Closed-form bounds for an acyclic C₁₁H₁₃ radical in the Hubbard model

The molecule is C₁₁H₁₃, with the SMILES [CH2]C(=C)C=C(C=C)C=CC=C. Its 11 carbons, numbered in that order, have one π orbital each, and the 10 bonds are 1–2–3, 4–5–6–7, 8–9–10–11, 2–4 and 5–8. The Hamiltonian is H = −t Σ hᵢⱼ + U Σ nᵢ↑nᵢ↓, where hᵢⱼ = Σσ (c†ᵢσ cⱼσ + h.c.) hops along a bond. Here t = 1 and U = 2, so energies are in units of t.

We bracket E₀, the lowest energy of this finite lattice model with 11 π electrons, from the bond graph and its spectrum. Working figures are rounded, while bounds come from interval arithmetic.

Bounds are rounded outwards (lower ones down, upper ones up), and working figures to the nearest. Gaps and percentages come from the printed bounds, and a percentage after “at least” is rounded down.

The graph is bipartite, with the six atoms 1, 3, 4, 6, 8 and 10 on one sublattice and five on the other, so by Lieb's theorem the ground state has spin 1/2. Its adjacency matrix A has one zero eigenvalue, and the others are ±x, where y = x² solves y⁵ − 10y⁴ + 34y³ − 46y² + 21y − 2 = 0. So x = 2.1085, 1.6724, 1.4142, 0.7935 and 0.3574. Dropping the repulsion gives E₀ ≥ −2Σx ≥ −12.692.

Langer and Mattis's bound splits H − 5.5 by spin, into two copies of Tσ + 0.5Σsᵢ(nᵢσ − ½), where Tσ is one spin's hopping and sᵢ = 2nᵢ,−σ − 1 = ±1 is conserved. With s the diagonal matrix of those signs, each is at least −½tr√(A² + 0.25 − 0.5(As + sA)). Changing sign on one sublattice reverses only the last term, so by concavity it can be dropped:
E₀ ≥ 5.5 − tr√(A² + 0.25) ≈ 5.5 − 2(2.1670 + 1.7455 + 1.5000 + 0.9379 + 0.6146) − 0.5 = −8.9300, and the certified bound is E₀ ≥ −8.930.

Counting closed walks avoids the eigenvalues. From tr A² = 20, Jensen's inequality gives E₀ ≥ 5.5 − 11√(20/11 + 0.25) ≥ −10.320. The graph has 10 bonds, 11 two-bond paths, 10 three-bond paths and two three-armed stars, so tr A⁴ = 2×10 + 4×11 = 64 and tr A⁶ = 2×10 + 12×11 + 6×10 + 12×2 = 236. The Gauss rule with these moments of y = x² has nodes at the roots of 76y² − 329y + 156, 0.542 and 3.787, with weights 6.674 and 4.326. It can only overestimate √(y + 0.25), whose fourth derivative is negative, so E₀ ≥ −9.132, which recovers 85% of the 1.390 that Jensen lost.

For upper bounds, let the two spins fill the negative levels of −A with opposite staggered potentials ±Δ. At Δ = 0.5, with ω = √(x² + Δ²), each eigenvalue ±x contributes −x²/ω to the hopping energy and Δ/ω to the total staggered moment.

x | eigenvalues | ω | x²/ω | Δ/ω
2.1085 | 2 | 2.1670 | 2.0516 | 0.2307
1.6724 | 2 | 1.7455 | 1.6024 | 0.2865
1.4142 | 2 | 1.5000 | 1.3333 | 0.3333
0.7935 | 2 | 0.9379 | 0.6713 | 0.5331
0.3574 | 2 | 0.6146 | 0.2078 | 0.8135
0.0000 | 1 | 0.5000 | 0.0000 | 1.0000

The hopping energy is −11.7328, and the moment per atom is m = 0.49038. Each atom's double occupancy is (1 − mᵢ²)/4, and uneven moments only lower the total, so this spin-density wave's repulsion is at most 5.5(1 − m²) ≈ 4.1774, and E₀ ≤ −7.555. A self-consistent unrestricted determinant reaches −7.671, with |n↑ − n↓| = 0.73 (1, 3), 0.53 (11), 0.49 (4), 0.47 (7), 0.37 (8, 9), 0.31 (6, 10), 0.29 (5) and 0.28 (2) on the atoms in brackets.

A product of singlets puts the two-electron ground state on 2–3, 4–5, 6–7, 8–9 and 10–11 (1 − √5 = −1.2361 each), and leaves one electron on atom 1. The other five bonds average to zero, so E₀ ≤ −6.180.

With the unrestricted determinant, −8.930 ≤ E₀ ≤ −7.671, a gap of 16% of that state's binding energy from separate atoms. A Lanczos vector over 213,444 determinants reaches −8.386, so at least 56% of that gap is on the upper side. Redoing the closed-form constructions at other U gives:

U | E₀ ≥ | ≤ spin-density wave | ≤ product of singlets | gap to the best of these
0.5 | −11.532 | −11.330 | −8.827 | 1.8%
1 | −10.537 | −9.989 | −7.807 | 5.5%
4 | −6.706 | −4.604 | −4.142 | 46%
8 | −4.293 | −2.447 | −2.360 | 75%
16 | −2.388 | −1.243 | −1.231 | 92%